The magnetization curve of the spin-(5/2, ½) Heisenberg ladder with unequal legs

Each cell n ∈ ℤ has spins aₙ and bₙ of lengths 5/2 and ½ (ħ = 1), and

H = H₀ − h Sᶻ_total, with H₀ = Σₙ [aₙ·aₙ₊₁ − 0.5 bₙ·bₙ₊₁ + 1.5 aₙ·bₙ].

Bound M, the ground state's Sᶻ per cell, for h ≥ 0.

Bounds on energies, M and h are rounded outwards (lower ones down, upper ones up). Widths come from the printed bounds.

Let e(h) be the ground-state energy per cell. At h = 7, the translates of

K = a₁·a₂ − 0.5 b₁·b₂ + 0.75 a₁·b₁ + 0.75 a₂·b₂ − 3.5 aᶻ₁ − 3.5 aᶻ₂ − 3.5 bᶻ₁ − 3.5 bᶻ₂

add up to H. The lowest sectors of K begin at −15.277 for total Sᶻ = 2 (16 states), −16.173 for 3 (12), −16.099 for 4 (8) and −15.044 for 5 (4). So e(7) ≥ −16.173.

Below, L ≤ e comes in the same way from clusters of up to six spins, with the best added operator that cancels between translates. These are separate certificates, which are not printed, and L(7) = −15.78 improves on the bound from K. A matrix-product state with ⟨H₀⟩ ≤ ε and magnetization m (both rounded safely) gives e ≤ U = ε − hm, rounded up. Reversing all spins shows that M ≥ 0 for h > 0. A ground state at h is a trial state at h′, so (h′ − h)M ≤ U(h) − L(h′), and the best h′ on each side gives the last column. A cluster certificate proves M = 3 for h > 11.088.

h | ε | m | U | L | proved M
0 | −9.2639 | 0 | −9.2639 | −9.571 | within ±0.35
1 | −9.146 | 0.2203 | −9.3663 | −9.628 | 0 to 0.59
2 | −8.7458 | 0.4861 | −9.718 | −9.956 | 0.09 to 0.87
3 | −8.059 | 0.7607 | −10.3411 | −10.583 | 0.38 to 1.16
4 | −7.1023 | 1.0342 | −11.2391 | −11.496 | 0.65 to 1.44
5 | −5.8907 | 1.3035 | −12.4082 | −12.682 | 0.91 to 1.69
6 | −4.4293 | 1.5693 | −13.8451 | −14.103 | 1.17 to 1.94
7 | −2.7154 | 1.8329 | −15.5457 | −15.78 | 1.44 to 2.20
8 | −0.7428 | 2.096 | −17.5108 | −17.746 | 1.73 to 2.43
9 | 1.5028 | 2.3601 | −19.7381 | −19.945 | 1.99 to 2.63
10 | 4.0579 | 2.629 | −22.2321 | −22.363 | 2.28 to 2.80
11 | 7.2234 | 2.9297 | −25.0033 | −25.03 | 2.64 to 2.997
12 | 8 | 3 | −28 | −28 | 3

The trial magnetization rises at every step of this grid until it saturates.

At h = 6, the rows 4 and 7 give (−11.496 + 13.8451)/2 ≤ M ≤ (−13.8451 + 15.78)/1. That interval depends on the cluster (a run of sites in the order a₁, b₁, a₂, …) as follows.

best of up to three clusters of each length, by the sum of both L | L(4) | L(7) | M(6) | width, as a part of saturation | time
a₁…b₂ | −12.277 | −16.173 | 0.78 to 2.33 | 52% | 0.3 s
a₁…a₃ | −11.503 | −15.789 | 1.17 to 1.95 | 26% | 3 s
first table (up to 6 spins) | −11.496 | −15.78 | 1.17 to 1.94 | 26% | 16 s

The rounded table can't prove an exactly flat plateau, but it limits how wide one can be. A state of magnetization M has ⟨H₀⟩ ≥ L + hM for every row of the first table. To be a ground state it must lie at or below every trial energy, which is possible only between the fields listed here for chosen values of M.

M | ⟨H₀⟩ ≥ | lowest h | highest h
0 | −9.571 | 0 | (−8.7458 + 9.571)/0.4861 ≤ 1.70
1 | −7.496 | (−7.496 + 8.7458)/(1 − 0.4861) ≥ 2.43 | (−5.8907 + 7.496)/(1.3035 − 1) ≤ 5.29
2 | −1.746 | (−1.746 + 4.4293)/(2 − 1.5693) ≥ 6.23 | (1.5028 + 1.746)/(2.3601 − 2) ≤ 9.03